A sum of squares for the Hubbard model on a single bond

The operator cᵢσ removes an electron of spin σ, with nᵢσ = c†ᵢσcᵢσ and nᵢ = nᵢ↑ + nᵢ↓. Summing over both spins, over all sites and over the bond 1–2, H = −Σ t(c†ᵢσcⱼσ + h.c.) + Σ U nᵢ↑nᵢ↓. There are N particles. Enclose the lowest eigenvalue E₀ for
  (a) t = 1; U = −4; N = 2
  (b) t = 3; U = 2; N = 2

Bounds are rounded outwards (lower ones down, upper ones up). Unless stated otherwise, percentages come from the rounded numbers as printed.

(a) The aim is to write the energy as a constant plus squares A†A, whose means cannot be negative. H is unchanged by complex conjugation, ↑ ↔ ↓ and the site permutation (1 2). Average the ground state over the group that these generate, and write ≃ between operators that then have equal means. Then H ≃ −4c†₁↑c₂↑ − 8n₁↑n₁↓. Take
  A₁ = n₁↑ + 11n₂↓ − 5c†₁↑c₂↑ − 10n₂↑n₂↓
    A₁†A₁ = n₁↑ + 25n₂↑ + 121n₂↓ − 25n₁↑n₂↑ + 22n₁↑n₂↓ − 120n₂↑n₂↓ − 20n₁↑n₂↑n₂↓ − (5c†₁↑c₂↑ + 55n₂↓c†₁↑c₂↑ + h.c.) ≃ 147n₁↑ − 10c†₁↑c₂↑ − 120n₁↑n₁↓ − 25n₁↑n₂↑ + 22n₁↑n₂↓ − 110n₁↑c†₁↓c₂↓ − 20n₁↑n₁↓n₂↑
  A₂ = 5c†₂↑c₁↓ − 11c†₂↑c₂↓ (a G condition, as squares of one-body operators are called)
    A₂†A₂ = 25n₁↓ + 121n₂↓ − 25n₁↓n₂↑ − 121n₂↑n₂↓ − (55c†₁↓c₂↓ − 55n₂↑c†₁↓c₂↓ + h.c.) ≃ 146n₁↑ − 110c†₁↑c₂↑ − 121n₁↑n₁↓ − 25n₁↑n₂↓ + 110n₁↑c†₁↓c₂↓
  (Σn − 2) ≃ −2 + 4n₁↑, whose mean is 0
Let W = A₁†A₁ + A₂†A₂ − 73(Σn − 2), and compare it with the energy term by term:
operator | coefficient in W | in 30H
c†₁↑c₂↑ | −10 − 110 = −120 | −120
n₁↑n₁↓ | −120 − 121 = −241 | −240
n₁↑ | 147 + 146 − 73·4 = 1 | 0
n₁↑n₂↓ | 22 − 25 = −3 | 0
n₁↑n₁↓n₂↑ | −20 | 0
n₁↑c†₁↓c₂↓ | −110 + 110 = 0 | 0
n₁↑n₂↑ | −25 | 0
1 | −73·(−2) = 146 | 0
So 30H ≃ W − 146 − n₁↑ + n₁↑n₁↓ + 25n₁↑n₂↑ + 3n₁↑n₂↓ + 20n₁↑n₁↓n₂↑. As ⟨W⟩ ≥ 0 and products of n's have means in [0, 1] and the other terms in [−½, ½], E₀ ≥ (−146 − 1)/30 = −49/10 = −4.9.

For an upper bound, take the state (unnormalized; a ket lists its sites' occupations 0, ↑, ↓ or 2, and its own creation operators stand in the order of those sites, ↑ before ↓):
  5|20⟩ + 2|↑↓⟩ − 2|↓↑⟩ + 5|02⟩ on sites 1 and 2, with ⟨c†₁↑c₂↑⟩ = ⟨c†₁↓c₂↓⟩ = 10/29, ⟨n₁↑n₁↓⟩ = ⟨n₂↑n₂↓⟩ = 25/58
This gives −4·(10/29) = −40/29 from the hopping and −8·(25/58) = −100/29 from the interaction. So ⟨H⟩ = −140/29 ≤ −4.8275.

Hence −4.9 ≤ E₀ ≤ −4.8275, a gap of 5.3% of the energy that the trial state gains by hopping (1.379). Numerically (uncertified) E₀ ≈ −4.8284, so the lower bound has 99% of the slack. Of the unrounded lower bound's slack in the ground state, in shares rounded to add up, the squares in turn hold 43%, 4%, and the leftover terms 53%.

(b) Average as before. Then H ≃ −12c†₁↑c₂↑ + 4n₁↑n₁↓. Take
  A₁ = 8n₁↓ − n₂↑ − 9c†₁↓c₂↓ + 3n₁↑n₁↓
    A₁†A₁ = 64n₁↓ + n₂↑ + 81n₂↓ + 57n₁↑n₁↓ − 16n₁↓n₂↑ − 81n₁↓n₂↓ − 6n₁↑n₁↓n₂↑ − (72c†₁↓c₂↓ + 27n₁↑c†₁↓c₂↓ − 9n₂↑c†₁↓c₂↓ + h.c.) ≃ 146n₁↑ − 144c†₁↑c₂↑ + 57n₁↑n₁↓ − 81n₁↑n₂↑ − 16n₁↑n₂↓ − 36n₁↑c†₁↓c₂↓ − 6n₁↑n₁↓n₂↑
  A₂ = 8c†₁↑c†₁↓ + 7c†₁↑c†₂↓ (a Q condition, as squares of pairs c†c† are called)
    A₂†A₂ = 113 − 113n₁↑ − 64n₁↓ − 49n₂↓ + 64n₁↑n₁↓ + 49n₁↑n₂↓ − (56c†₁↓c₂↓ − 56n₁↑c†₁↓c₂↓ + h.c.) ≃ 113 − 226n₁↑ − 112c†₁↑c₂↑ + 64n₁↑n₁↓ + 49n₁↑n₂↓ + 112n₁↑c†₁↓c₂↓
  (Σn − 2) ≃ −2 + 4n₁↑, whose mean is 0
Let W = 3A₁†A₁ + A₂†A₂ − 53(Σn − 2):
operator | in W | in 60H
c†₁↑c₂↑ | 3·(−144) − 112 = −544 | −720
n₁↑n₁↓ | 3·57 + 64 = 235 | 240
n₁↑ | 3·146 − 226 − 53·4 = 0 | 0
n₁↑n₂↓ | 3·(−16) + 49 = 1 | 0
n₁↑c†₁↓c₂↓ | 3·(−36) + 112 = 4 | 0
n₁↑n₁↓n₂↑ | 3·(−6) = −18 | 0
n₁↑n₂↑ | 3·(−81) = −243 | 0
1 | 113 − 53·(−2) = 219 | 0
So 60H ≃ W − 219 − 176c†₁↑c₂↑ + 5n₁↑n₁↓ + 243n₁↑n₂↑ − n₁↑n₂↓ − 4n₁↑c†₁↓c₂↓ + 18n₁↑n₁↓n₂↑. Thus E₀ ≥ (−219 − 88 − 1 − 2)/60 = −31/6 ≥ −5.1667.

For an upper bound, take the state:
  5|20⟩ + 6|↑↓⟩ − 6|↓↑⟩ + 5|02⟩ on sites 1 and 2, with ⟨c†₁↑c₂↑⟩ = ⟨c†₁↓c₂↓⟩ = 30/61, ⟨n₁↑n₁↓⟩ = ⟨n₂↑n₂↓⟩ = 25/122
This gives −12·(30/61) = −360/61 from the hopping and 4·(25/122) = 50/61 from the interaction. So ⟨H⟩ = −310/61 ≤ −5.0819.

Hence −5.1667 ≤ E₀ ≤ −5.0819, a gap of 1.4% of the energy that the trial state gains by hopping (5.902). Numerically E₀ ≈ −5.0828, so the lower bound has 99% of the slack. The squares hold 21%, under 1%, and the leftover terms 79%.